Bounds on ground-state correlations in the t–J model on a chain with triangles and six sites per cell at n = 5/6

Spin-½ electrons move on an infinite one-dimensional lattice with sites A, B, C, D, E and F in each cell, and the operators c are projected so that no site is doubly occupied. Each cell's bonds, with the far end's cell offset in brackets, are of four types:
  α: A–D, A–E, C–D, C–E
  β: B–F
  γ: D–E
  δ: E–F, B–D(1)
Coordination numbers are 2 for A, B, C and F, and 4 for D and E.

  H = Σ_bonds [−t T_ij + J(S_i·S_j − (1/4) n_i n_j)],

with T_ij = Σ_σ (c†_iσ c_jσ + h.c.), n_i = n_i↑ + n_i↓ and S_i the spin at i. Here t = −1 and J = 0.4. There are n = 5/6 electrons per site, or 5 per cell, and e is the ground-state energy per site. What can be proved about ⟨S(A0)·S(D0)⟩ and ⟨T(E0,F0)⟩ and about other local means, in any ground state averaged over the translations and point symmetries of H? Sites are named by position, so B1 is site B of cell 1.

Bounds and proved ranges are rounded outwards (lower ends down, upper ends up), and a tiny safety margin can shift even round values. Percentages and ratios come from the printed numbers.

Averaging also over spin rotations changes none of the means bounded here. The state's expectation values (moments) have the given density, and obey four more kinds of constraint. Minimizing and maximizing a mean over all symmetric moments that do so is a semidefinite program, whose dual certifies the range.

Positivity: ⟨O†O⟩ ≥ 0 for every O on one bond, and for all linear combinations of the following. Operators are taken from windows: those of radius 0 to 4, counted in bonds, around the sites B0 D1 hold 2, 6, 8, 12 and 14 sites. The largest supplies c_i. That of radius 2 supplies S_i; n_i; c†_i c_j; c_i c_j; ñ_i c_j; S_i c_j; S_i S_j. Here a pair i, j is a bond; ñ_i = n_i − 2/3. Adjoints and all spin components are included. These involve 663 moments and give e ≥ −0.6217.

Energy: a ground state lies below every trial state. Uncorrelated sites, filled at random, have energy −5/54. A Fermi sea with one fixed spin direction on each site (hardly any net spin) gives e ≤ −0.5066. Matrix-product states of bond dimension 16, 40 and 100 give e ≤ −0.5938, −0.5949 and −0.5950. So the moments' energy is held below −0.5950.

Stationarity: ⟨[H, O]⟩ = 0 for every number-conserving O. A search among O of low degree gave 22 independent equations with no new moments, raising the bound to −0.6210. Examples follow. We write S_ij = ½ c†_i σ c_j + h.c. (σ being the Pauli matrices).
O = Σ_σ c†_iσ c_jσ − h.c., with i = F0, j = E0, gives after merging equivalent terms
  −2⟨n(B0)⟩ + 2⟨n(D0)⟩ − 2⟨T(A0,F0)⟩ + ⟨T(B0,E0)⟩ − ⟨T(D0,F0)⟩ + 0.2⟨n(A0) T(E0,F0)⟩ + ⟨n(E0) T(A0,F0)⟩ − 0.8⟨S(A0)·S(E0,F0)⟩ − 4⟨S(E0)·S(A0,F0)⟩ − 0.1⟨n(B0) T(E0,F0)⟩ − 0.5⟨n(F0) T(B0,E0)⟩ + 0.4⟨S(B0)·S(E0,F0)⟩ + 2⟨S(F0)·S(B0,E0)⟩ + 0.1⟨n(D0) T(E0,F0)⟩ + 0.5⟨n(E0) T(D0,F0)⟩ − 0.4⟨S(D0)·S(E0,F0)⟩ − 2⟨S(E0)·S(D0,F0)⟩ = 0.
Without stationarity, the moments found at the lowest and highest ⟨S(A0)·S(D0)⟩ make it 0.19 and −0.05.
O = Σ_σ c†_iσ c_jσ − h.c., with i = D1, j = A1, gives after merging equivalent terms
  2⟨n(A1)⟩ − 2⟨n(D1)⟩ + ⟨T(A1,C1)⟩ + ⟨T(A1,D1)⟩ − ⟨T(D1,E1)⟩ + ⟨T(B0,A1)⟩ − 0.1⟨n(A1) T(C1,D1)⟩ − 0.5⟨n(D1) T(A1,C1)⟩ + 0.4⟨S(A1)·S(C1,D1)⟩ + 2⟨S(D1)·S(A1,C1)⟩ + 0.5⟨n(A1) T(D1,E1)⟩ − 0.5⟨n(D1) T(A1,E1)⟩ − 2⟨S(A1)·S(D1,E1)⟩ + 2⟨S(D1)·S(A1,E1)⟩ − 0.1⟨n(B0) T(A1,D1)⟩ − 0.5⟨n(D1) T(B0,A1)⟩ + 0.4⟨S(B0)·S(A1,D1)⟩ + 2⟨S(D1)·S(B0,A1)⟩ = 0.
Without stationarity, the moments found at the lowest and highest ⟨S(A0)·S(D0)⟩ make it −0.04 and −0.02.

Stability: the state is a ground state of H − μN for some chemical potential μ, so ⟨O†[H − μN, O]⟩ ≥ 0. This is imposed for linear combinations of one-site operators from the window of radius 2. Since μ is unknown, they have to conserve N. For Hermitian O it is the sum rule ⟨[O, [H, O]]⟩ ≥ 0:
  O = n(A0) gives −2⟨T(A0,D0)⟩ ≥ 0;
  O = Sᶻ(A0) gives −0.5⟨T(A0,D0)⟩ − (8/15)⟨S(A0)·S(D0)⟩ ≥ 0.

The table has the proved ranges as constraints are added, and then as some are weakened again.
constraints | ⟨S(A0)·S(D0)⟩ | ⟨T(E0,F0)⟩ | seconds
single bonds and energy | −0.748 to 0.185 | −0.501 to 0.329 | <0.1
positivity and energy | −0.295 to 0.111 | −0.439 to −0.112 | 2
+ stationarity | −0.281 to 0.108 | −0.417 to −0.168 | 2
+ stability | −0.281 to 0.108 | −0.417 to −0.168 | 2
all four, with the mean-field ceiling −0.5066 | −0.427 to 0.167 | −0.487 to 0.001 | 2
no energy ceiling | −0.469 to 0.197 | −0.500 to 0.001 | 2
no energy ceiling and no stability | −0.469 to 0.236 | −0.501 to 0.501 | 2
For ⟨S(A0)·S(D0)⟩, stationarity narrows the range by 4.2%. With no ceiling it is 1.7 times as wide, and there stability cuts 5.5% of the range. For ⟨T(E0,F0)⟩, stationarity narrows the range by 24%. With no ceiling it is 2.0 times as wide, and there stability cuts 50% of the range.

With all constraints, the proved ranges are these, beside uncertified values.
mean | bonds apart | proved range | best trial state | mean field
⟨n(A0)⟩ | 0 | 0.795 to 0.931 | 0.834 | 0.799
⟨n(B0)⟩ | 0 | 0.786 to 0.968 | 0.938 | 1.000
⟨n(E0)⟩ | 0 | 0.702 to 0.808 | 0.728 | 0.701
⟨T(E0,F0)⟩ | 1 | −0.417 to −0.168 | −0.243 | 0.000
⟨T(A0,D0)⟩ | 1 | −0.440 to −0.177 | −0.366 | −0.490
⟨T(B0,F0)⟩ | 1 | −0.426 to 0.001 | −0.085 | 0.000
⟨T(D0,E0)⟩ | 1 | −0.592 to −0.122 | −0.537 | −0.598
⟨S(A0)·S(D0)⟩ | 1 | −0.281 to 0.108 | −0.082 | 0.125
⟨S(B0)·S(F0)⟩ | 1 | −0.648 to 0.085 | −0.455 | −0.250
⟨S(D0)·S(E0)⟩ | 1 | −0.242 to 0.142 | 0.029 | 0.100
⟨S(E0)·S(F0)⟩ | 1 | −0.486 to −0.068 | −0.256 | −0.175
⟨S(B0)·S(E1)⟩ | 2 | −0.377 to 0.250 | −0.151 | −0.175
⟨n(A0) n(D0)⟩ | 1 | 0.532 to 0.719 | 0.562 | 0.500
⟨n(B0) n(F0)⟩ | 1 | 0.573 to 0.939 | 0.878 | 1.000
⟨n(E0) n(F0)⟩ | 1 | 0.571 to 0.708 | 0.668 | 0.701
⟨n(D0) n(E0)⟩ | 1 | 0.405 to 0.646 | 0.457 | 0.402

The sign of the spin correlation is antiferromagnetic for ⟨S(E0)·S(F0)⟩, and left open for ⟨S(A0)·S(D0)⟩, ⟨S(B0)·S(F0)⟩, ⟨S(D0)·S(E0)⟩ and ⟨S(B0)·S(E1)⟩. The ranges exclude the mean-field value of 9 of these means. The energy itself is known to 5.2% of the 0.5024 gained over the uncorrelated sites: −0.6210 ≤ e ≤ −0.5950.